Temple's bound as a function of the coupling for a quadratic-plus-sextic potential in four dimensions

A particle in four dimensions has H = −∇² + V with V = 4r² + gP and P = r⁶ (ħ²/2m = 1). E₀ is its lowest energy. Enclose E₀ by explicit functions of a small g ≥ 0.

Bounds are rounded outwards (lower ones down, upper ones up). Percentage gaps come from the rounded numbers as printed.

The ground state has no node, so work among radial states. Here ∇²ψ = ψ″ + 3ψ′/r, with weight r³.

At g = 0, φ = e^(−r²) has energy 8 and the next level is 16. As P ≥ 0, the next level stays at or above 16. Averaging over the normalized φ², ⟨rⁿ⁺²⟩/⟨rⁿ⟩ = (n + 4)/4, so ⟨r²⟩ = 1, ⟨r⁴⟩ = 3/2, ⟨r⁶⟩ = 3, ⟨r⁸⟩ = 15/2, ⟨r¹⁰⟩ = 45/2, ⟨r¹²⟩ = 315/4, ⟨r¹⁴⟩ = 315, ⟨r¹⁶⟩ = 2835/2, ⟨r¹⁸⟩ = 14175/2, ⟨r²⁰⟩ = 155925/4, ⟨r²²⟩ = 467775/2 and ⟨r²⁴⟩ = 6081075/4. Then
  ⟨P⟩ = ⟨r⁶⟩ = 3
  ⟨P²⟩ = ⟨r¹²⟩ = 315/4
so for g < 8/3, Temple's inequality puts E₀ between η = 8 + 3g and η − (279/4)g²/(8 − 3g).

The state ψ = (1 + gh)φ with h = −r⁶/24 − r⁴/8 − 3r²/8 + 11/16 has ⟨h⟩ = 0 and cancels the first order, leaving (H − η)ψ = g²Rφ with R = (P − 3)h = −r¹²/24 − r¹⁰/8 − 3r⁸/8 + 13r⁶/16 + 3r⁴/8 + 9r²/8 − 33/16. Here
  ⟨h²⟩ = ⟨r¹²/576 + r¹⁰/96 + 3r⁸/64 + 7r⁶/192 − r⁴/32 − 33r²/64 + 121/256⟩ = 35/256 + 15/64 + 45/128 + 7/64 − 3/64 − 33/64 + 121/256 = 95/128
  ⟨R⟩ = ⟨−r¹²/24 − r¹⁰/8 − 3r⁸/8 + 13r⁶/16 + 3r⁴/8 + 9r²/8 − 33/16⟩ = −105/32 − 45/16 − 45/16 + 39/16 + 9/16 + 9/8 − 33/16 = −219/32
  ⟨hR⟩ = ⟨r¹⁸/576 + r¹⁶/96 + 3r¹⁴/64 + r¹²/32 − r¹⁰/16 − 21r⁸/32 + 93r⁶/256 + 3r⁴/32 + 99r²/64 − 363/256⟩ = 1575/128 + 945/64 + 945/64 + 315/128 − 45/32 − 315/64 + 279/256 + 9/64 + 99/64 − 363/256 = 2517/64
  ⟨R²⟩ = ⟨r²⁴/576 + r²²/96 + 3r²⁰/64 + 5r¹⁸/192 − 3r¹⁶/32 − 51r¹⁴/64 + 69r¹²/256 + 9r¹⁰/32 + 225r⁸/64 − 321r⁶/128 − 9r⁴/32 − 297r²/64 + 1089/256⟩ = 675675/256 + 155925/64 + 467775/256 + 23625/128 − 8505/64 − 16065/64 + 21735/1024 + 405/64 + 3375/128 − 963/128 − 27/64 − 297/64 + 1089/256 = 6911163/1024
So the squared norm is N = 1 + 95g²/128, and the form of H − η is q = 2517g³/64 − 219g²/32. With Δ = 8 − 3g, Temple's inequality reads (Δq − g⁴⟨R²⟩)/(ΔN − q) ≤ E₀ − η ≤ q/N while ΔN > q, that is
  (−219g²/4 + 10725g³/32 − 7031979g⁴/1024)/(8 − 3g + 409g²/32 − 5319g³/128) ≤ E₀ − η ≤ (2517g³/64 − 219g²/32)/(1 + 95g²/128)
Both sides start with the second-order term −219g²/32.

The earlier formula gives the better lower bound at g = 1/11. At three couplings, the best bounds on E₀ and their gap as a share of the second-order term are
g | lower | upper | numerical (uncertified) | size of that term | gap
1/57 | 8.050657 | 8.050738 | 8.050709 | 0.00211 | 3.8%
1/23 | 8.1176 | 8.1208 | 8.1199 | 0.0129 | 25%
1/11 | 8.198 | 8.246 | 8.233 | 0.0566 | 85%